Free energy of the lattice gas on the medial bow-tie lattice with two types of bond

The infinite medial bow-tie lattice has sites A to E in each cell (x,y). With a bare letter meaning cell 0, the bonds of type 1 are the translates of A–B, A–C, A–D(0,−1), A–E(0,−1), B–C(−1,0), B–D, C–E and D–E(−1,0); those of type 2 are the translates of B–C and D–E. Each site holds n = 0 or 1 particles. The Boltzmann weight has a factor 3^(nᵢnⱼ) for each bond of type 1, (1/3)^(nᵢnⱼ) for each bond of type 2 and (1/10)^nᵢ for each site. Z sums these weights on a box of N sites with free boundaries. Bound p = lim (ln Z)/N, which is −βf per site.

Bounds are rounded outwards (lower ones down, upper ones up). Gaps and percentages come from the printed numbers.

Give the states 0, 1 independent probabilities (6/7, 1/7) on A; (7/8, 1/8) on B, C, D and E. By Gibbs–Bogoliubov, p is at least any state's entropy plus its mean log weight, here 0.3834 + (3/112) ln 3 + (1/160) ln(1/3) + (9/70) ln(1/10), so p ≥ 0.1099.

Order the sites by y, then x, then letter, and write the weight as a product of one factor W per site, which depends on that site and on a few earlier ones, its shield. Summing over the last site turns its W into a number R(shield), and so on backwards, so each site multiplies Z by between min R and max R. Moving a positive factor from some sites in one W to their translates in another leaves p unchanged, and can make R more even. Each site is numbered 0, and its shield 1, 2, … is the first k of its list.
A: E(0,−1), D(0,−1), C(−1,0), E(−1,0), D(1,−1), E(1,−1), D(2,−1), E(2,−1), D(−1,0)
B: A, C(−1,0), E(−1,0), D(1,−1), E(1,−1), D(−1,0), D(2,−1), E(2,−1), D(3,−1)
C: B, A, D(1,−1), E(1,−1), E(−1,0), D(2,−1), E(2,−1), D(−1,0), D(3,−1)
D: B, E(−1,0), C, D(−1,0), D(1,−1), E(1,−1), D(2,−1), E(2,−1), D(−2,0)
E: D, C, D(1,−1), E(1,−1), D(−1,0), E(−1,0), D(2,−1), E(2,−1), D(−2,0)

With nothing moved, only the sites that interact with site 0 matter.
A: W = 3^(n₀n₁ + n₀n₂) · (1/10)^n₀, so R(00) = 1 + 1/10 = 11/10, R(01) = R(10) = 1 + 3/10 = 13/10, R(11) = 1 + 9/10 = 19/10.
B: W = 3^(n₀n₁ + n₀n₂) · (1/10)^n₀, so R(00) = 1 + 1/10 = 11/10, R(01) = R(10) = 1 + 3/10 = 13/10, R(11) = 1 + 9/10 = 19/10.
C: W = 3^(−n₀n₁ + n₀n₂) · (1/10)^n₀, so R(00) = R(11) = 1 + 1/10 = 11/10, R(01) = 1 + 3/10 = 13/10, R(10) = 1 + 1/30 = 31/30.
D: W = 3^(n₀n₁ + n₀n₂) · (1/10)^n₀, so R(00) = 1 + 1/10 = 11/10, R(01) = R(10) = 1 + 3/10 = 13/10, R(11) = 1 + 9/10 = 19/10.
E: W = 3^(−n₀n₁ + n₀n₂) · (1/10)^n₀, so R(00) = R(11) = 1 + 1/10 = 11/10, R(01) = 1 + 3/10 = 13/10, R(10) = 1 + 1/30 = 31/30.
Hence 11/10 × 11/10 × 31/30 × 11/10 × 31/30 ≤ e^(5p) ≤ 19/10 × 19/10 × 13/10 × 19/10 × 13/10, and 0.070 ≤ p ≤ 0.491.

At k = 2, move factors from 2 of A to 0 of D; 1 of A to 0 of E; 1 of B to 0 of A; 2 of B to 0 of C; 2 of C to 0 of A; 1 of D to 0 of B; 2 of D to 0 of E; 1 of E to 0 of D and 1,2 of C to 0,1 of B.
A: W = 3^(n₀n₁ + n₀n₂) · (1/10)^n₀ · (2/3)^(n₁ + n₂) · (5/4)^n₀ · (4/3)^n₀, so R(00) = 1 + 1/6 = 7/6, R(01) = R(10) = 2/3 + 1/3 = 1, R(11) = 4/9 + 2/3 = 10/9.
B: W = 3^(n₀n₁ + n₀n₂) · (1/10)^n₀ · (4/5)^n₁ · (3/4)^(−n₀ + n₀n₁ + n₂), so R(00) = 1 + 2/15 = 17/15, R(01) = 3/4 + 3/10 = 21/20, R(10) = 4/5 + 6/25 = 26/25, R(11) = 3/5 + 27/50 = 57/50.
C: W = 3^(−n₀n₁ + n₀n₂) · (1/10)^n₀ · (4/3)^(n₀ + n₁n₂ − n₂), so R(00) = R(11) = 1 + 2/15 = 17/15, R(01) = 3/4 + 3/10 = 21/20, R(10) = 1 + 2/45 = 47/45.
D: W = 3^(n₀n₁ + n₀n₂) · (1/10)^n₀ · (3/2)^n₀ · (3/4)^(n₀ + n₁ + n₂), so R(00) = 1 + 0.113 = 1.113, R(01) = R(10) = 0.750 + 0.253 = 1.003, R(11) = 0.5625 + 0.5695 = 1.132.
E: W = 3^(−n₀n₁ + n₀n₂) · (1/10)^n₀ · (3/2)^n₀ · (4/3)^(n₀ + n₁), so R(00) = 1 + 1/5 = 6/5, R(01) = R(11) = 1 + 3/5 = 8/5, R(10) = 4/3 + 4/45 = 64/45.
Hence, rounding outwards, 1 × 26/25 × 47/45 × 1.003 × 6/5 ≤ e^(5p) ≤ 7/6 × 57/50 × 17/15 × 1.133 × 8/5, and 0.053 ≤ p ≤ 0.202.

Next, arbitrary moved factors are optimized for each side separately, the lower one by a local search. The upper bound is then the Markov entropy decomposition, which replaces the entropy per site by that of a site given its shield. Gaps are relative to Δ = p + 0.1286, the gain over uniformly random states, which is 0.257 at the midpoint of the best bounds.
k | shield states | p ≥ | p ≤ | gap/Δ | time
2 | 20 | 0.123 | 0.140 | 6.6% | 0.1 s
3 | 40 | 0.1276 | 0.1305 | 1.1% | 0.1 s
4 | 80 | 0.12799 | 0.12884 | 0.33% | 0.2 s
5 | 160 | 0.12850 | 0.12873 | 0.089% | 0.2 s
6 | 320 | 0.128547 | 0.128583 | 0.014% | 0.3 s
7 | 640 | 0.128559 | 0.128579 | 0.0078% | 0.9 s
8 | 1,280 | 0.1285695 | 0.1285725 | 0.0012% | 4 s
9 | 2,560 | 0.1285700 | 0.1285713 | 0.00051% | 14 s

The Bethe approximation, 0.1298, lies 0.48% of Δ above the best upper bound. At k = 6, the upper bound is 0.491 with nothing moved, 0.1519 with one-site factors, 0.128731 with pairs and 0.128583 with triples, as with all factors.

The local distribution that attains the k = 9 upper bound has, uncertified, ⟨nᵢnⱼ⟩ = 0.049 on type 1, ⟨nᵢnⱼ⟩ = 0.012 on type 2 and ⟨nᵢ⟩ = 0.160, against 0.017, 0.016 and 0.129 in the product state. With the weight (1/10)^(nᵢ) changed to w^(nᵢ), the bounds on p are these.
w | product state ≥ | k = 6 ≥ | k = 6 ≤
1/20 | 0.052 | 0.0566638 | 0.0566649
1/15 | 0.070 | 0.0788334 | 0.0788380
1/10 | 0.109 | 0.128547 | 0.128583
1/8 | 0.141 | 0.170410 | 0.170504
1/6 | 0.200 | 0.24726 | 0.24754
1/4 | 0.346 | 0.41268 | 0.41312